Building the Kantorovich potential of three electrons on 9 sites of a kagome lattice

A finite lattice model has three electrons, at most one per site. Along two unit vectors at 60°, the sites are A (2,0), B (0,1), C (2,1), D (0,2), E (1,2), F (2,2), G (3,2), H (2,3), J (0,4):

     A
  B   C
   D E F G
        H
     J

The Coulomb pair energy 60/r is rounded to w = 60, 35, 30, 23, 20, 17, 17 at squared distances r² = 1, 3, 4, 7, 9, 12, 13. The mean occupations are ρ = A 0.5, B 0.2, C 0.2, D 0.2, E 0.3, F 0.3, G 0.3, H 0.3, J 0.7. A plan is a mixture of configurations (lists of occupied sites) with these means, and V is the least mean repulsion of any plan. No quantum state with these occupations has less.

The pair energies are
   B  C  D  E  F  G  H  J
A 35 60 30 35 30 23 20 17
B    30 60 35 23 17 17 20
C       35 60 60 35 30 23
D          60 30 20 23 30
E             60 30 35 35
F                60 60 30
G                   60 23
H                      35

Given any potential u on the sites, call a configuration's repulsion minus its sum of u its net energy. If c is the lowest of the 84 net energies, averaging gives V ≥ c + Σ u_i ρ_i. Start from the Fermi–Amaldi potential, 2/3 of Σ_{j≠i} w_ij ρ_j, rounded: u = A 46, B 51, C 76, D 63, E 74, F 75, G 58, H 63, J 40. The lowest is CDH, with c = 88 − 76 − 63 − 63 = −114, so V ≥ −114 + 170 = 56.

If every lowest configuration has at most k electrons in a set S, but ρ(S) > k, raising u on S by δ gains δ(ρ(S) − k), until a fuller configuration ties. Each step scans many sets for an S with a large gain. It lists the configurations that are lowest, then one that ties with them soonest and its present net energy. A site written twice counts double, and is raised by 2δ.
1. S = AJ has ρ = 1.2 but gets none from CDH. ADH has 1 there, at 73 − 46 − 63 − 63 = −99, so δ = 15. Now u = (61, 51, 76, 63, 74, 75, 58, 63, 55), c = −114, V ≥ 74.
2. S = BDEGJ has ρ = 1.7 but gets 1 from ADH, AFJ, CDH. AGJ has 2 there, at 63 − 61 − 58 − 55 = −111, so δ = 3. Now u = (61, 54, 76, 66, 77, 75, 61, 63, 58), c = −117, V ≥ 76.1.
3. S = E has ρ = 0.3 but gets none from ADH, AFJ, AGJ, CDH. AEG has 1 there, at 88 − 61 − 77 − 61 = −111, so δ = 6. Now u = (61, 54, 76, 66, 83, 75, 61, 63, 58), c = −117, V ≥ 77.9.
4. S = CEJ has ρ = 1.2 but gets at most 1 from ADH, AEG, AEH, AFJ, AGJ, CDH. AEJ has 2 there, at 87 − 61 − 83 − 58 = −115, so δ = 2. Now u = (61, 54, 78, 66, 85, 75, 61, 63, 60), c = −119, V ≥ 78.3.
5. S = BDEFGHJ has ρ = 2.3 but gets 2 from AEG, AEH, AEJ, AFJ, AGJ, BCJ, CDH. BEG has 3 there, at 82 − 54 − 85 − 61 = −118, so δ = 1. Now u = (61, 55, 78, 67, 86, 76, 62, 64, 61), c = −121, V ≥ 78.6.
6. S = ABBDDEFGHHJJ has ρ = 4.2 but gets at most 4 from AEG, AEH, AEJ, AFJ, AGJ, BCJ, BEG, CDH, EGJ. ADH has 5 there, at 73 − 61 − 67 − 64 = −119, so δ = 2. Now u = (63, 59, 78, 71, 88, 78, 64, 68, 65), c = −129, V ≥ 79.

The lowest configurations can now be mixed into ρ, and such a plan attains the bound:
probability | configuration | repulsion | sum of u
0.2 | AGJ | 23 + 17 + 23 = 63 | 192
0.2 | BFJ | 23 + 20 + 30 = 73 | 202
0.2 | CDH | 35 + 30 + 23 = 88 | 217
0.1 | AEH | 35 + 20 + 35 = 90 | 219
0.1 | AEJ | 35 + 17 + 35 = 87 | 216
0.1 | AFJ | 30 + 17 + 30 = 77 | 206
0.1 | EGJ | 30 + 35 + 23 = 88 | 217
Hence V = 0.2·63 + 0.2·73 + 0.2·88 + 0.1·90 + 0.1·87 + 0.1·77 + 0.1·88 = 79, which is 48.75 below the mean field, Σ_{i<j} w_ij ρ_i ρ_j = 127.75. Relative to that 48.75, the gap was 47% initially, 10% after step 1, 2.3% after step 3 and 0.82% after step 5.

A state with this density exceeds V by its mean net energy above c. The next configurations are BCH (1 above), BEH (1 above), BGJ (1 above), AEG (2 above), DGJ (2 above) and CDJ (3 above), which ties with one other. So any state with this density, quantum or classical, whose repulsion is at most 79.1 has at least 90% of its probability on the ten lowest ones.